Weighted clusters for the SU(3) Heisenberg model on the dice lattice

SU(3) spins, each with three colours, sit on the infinite dice lattice (the dual of the tiling 3.6.3.6). Its 2D cell has three sites (A, B1, B2), and B1(1,0) is B1 shifted by (1,0) cells. Each cell's six bonds are equivalent, with J = 1: A–B1, A–B1(1,0), A–B1(0,1), A–B2, A–B2(−1,0), A–B2(0,−1).
H = Σ J Pᵢⱼ counts each bond once. Pᵢⱼ swaps two sites' colours. Bound the ground-state energy per site, e.

Bounds are rounded outwards (lower ones down, upper ones up), and a tiny safety margin can shift even round values. Gaps and percentages come from the printed numbers.

Let p be the mean of ⟨P⟩ over the bonds. Then e = 2p. The contents of Young diagrams with at most three rows show 6p ≥ −2 on a six-arm star (A, B1, B2, B1(1,0), B1(0,1), B2(−1,0), B2(0,−1)). Multiplying by 1/3 gives e ≥ −0.6667.

Any state bounds e from above. These repeat a unit along the given cell vectors, perhaps with commuting or disjoint gates on top, so that interval arithmetic can evaluate them on the infinite lattice.
optimized unit | repeated by | e ≤
three unentangled spins | (1,0) (0,1) | 10⁻⁶
two 9-site clusters | (2,−2) (1,2) | −0.3572
one 10-site and one 8-site cluster joined by six 3-site gates | (3,−3) (1,1) | −0.4623

For Anderson's cluster bound, spread one cell's total coupling, 6 for p, over the matching terms in a cluster, to make an operator W. Averaged over its symmetry copies, ⟨W⟩ = 3e in the ground state, so e ≥ λ/3 for its lowest eigenvalue λ. The weights can be tuned, and other terms added with weights that cancel over equivalent places, since neither changes that average. These are five of 37 clusters tried with tuned weights, each the best trade-off of bound and simplicity in its size range, except IV, picked as a weaker contrast:
I, a square: A, B1, A(−1,0), B2(−1,0)
II, A with its six neighbours: A, B1, B2, B1(1,0), B1(0,1), B2(−1,0), B2(0,−1)
III, A with its six neighbours and two further sites: A, B1, B2(−1,0), B2(0,−1), B2, B1(1,0), B1(0,1), A(1,−1), A(−1,1)
IV, a hexagon with three of its 13 neighbours: A, B1, A(−1,0), B1(−1,1), A(−1,1), B1(0,1), A(0,1), A(0,−1), A(−2,1)
V, a bond with its seven neighbours and two further sites: A, B1, B2, B2(−1,0), B2(0,−1), A(−1,0), A(0,−1), B1(1,0), B1(0,1), A(1,0), A(0,1)

The table has certified lower bounds on e, with the number of free weights in brackets. The gap is from a row's best bound to the best trial state's energy, relative to 1.1290, that state's depth below the infinite-temperature energy 2/3.
cluster | sites | bonds | equal weights | tuned weights | added pair terms | added three-site terms | gap | seconds
I | 4 | 4 | −1.0001 | none free | none free | none free | 48% | <0.1
II | 7 | 6 | −0.6667 | none free | none free | none free | 18% | 0.1
III | 9 | 10 | −1.0224 | −0.6667 (2) | −0.6667 (5) | −0.6667 (12) | 18% | 1
IV | 9 | 9 | −1.2852 | −1.2257 (1) | −1.2204 (2) | −1.1723 (4) | 63% | 0.9
V | 11 | 14 | −0.9906 | −0.6667 (3) | −0.6667 (9) | not run | 18% | 6
The 7 sites of II beat the 9 of IV by 0.5056.

Number the sites of II from 1 to 7. Equal weights put 1 for p on 1–2, 1–3, 1–4, 1–5, 1–6, 1–7. For the Young diagrams [3,3,1], [4,2,1], [5,1,1], [3,2,2], [6,1], W's lowest levels are −2.0000, −2.0000, −2.0000, −1.0000, −1.0000, and no other sector goes below the least of them. Interval Cholesky factorization proves W ≥ −2.0001, so e ≥ −0.6667.

No cluster here improves on the −0.6667 worked out above. So −0.6667 ≤ e ≤ −0.4623, which is 0.4623 to 0.6667 below the unentangled state's 0. Diagonalizing 9 sites with periods (1,1) (1,−2) gives an uncertified −0.6667.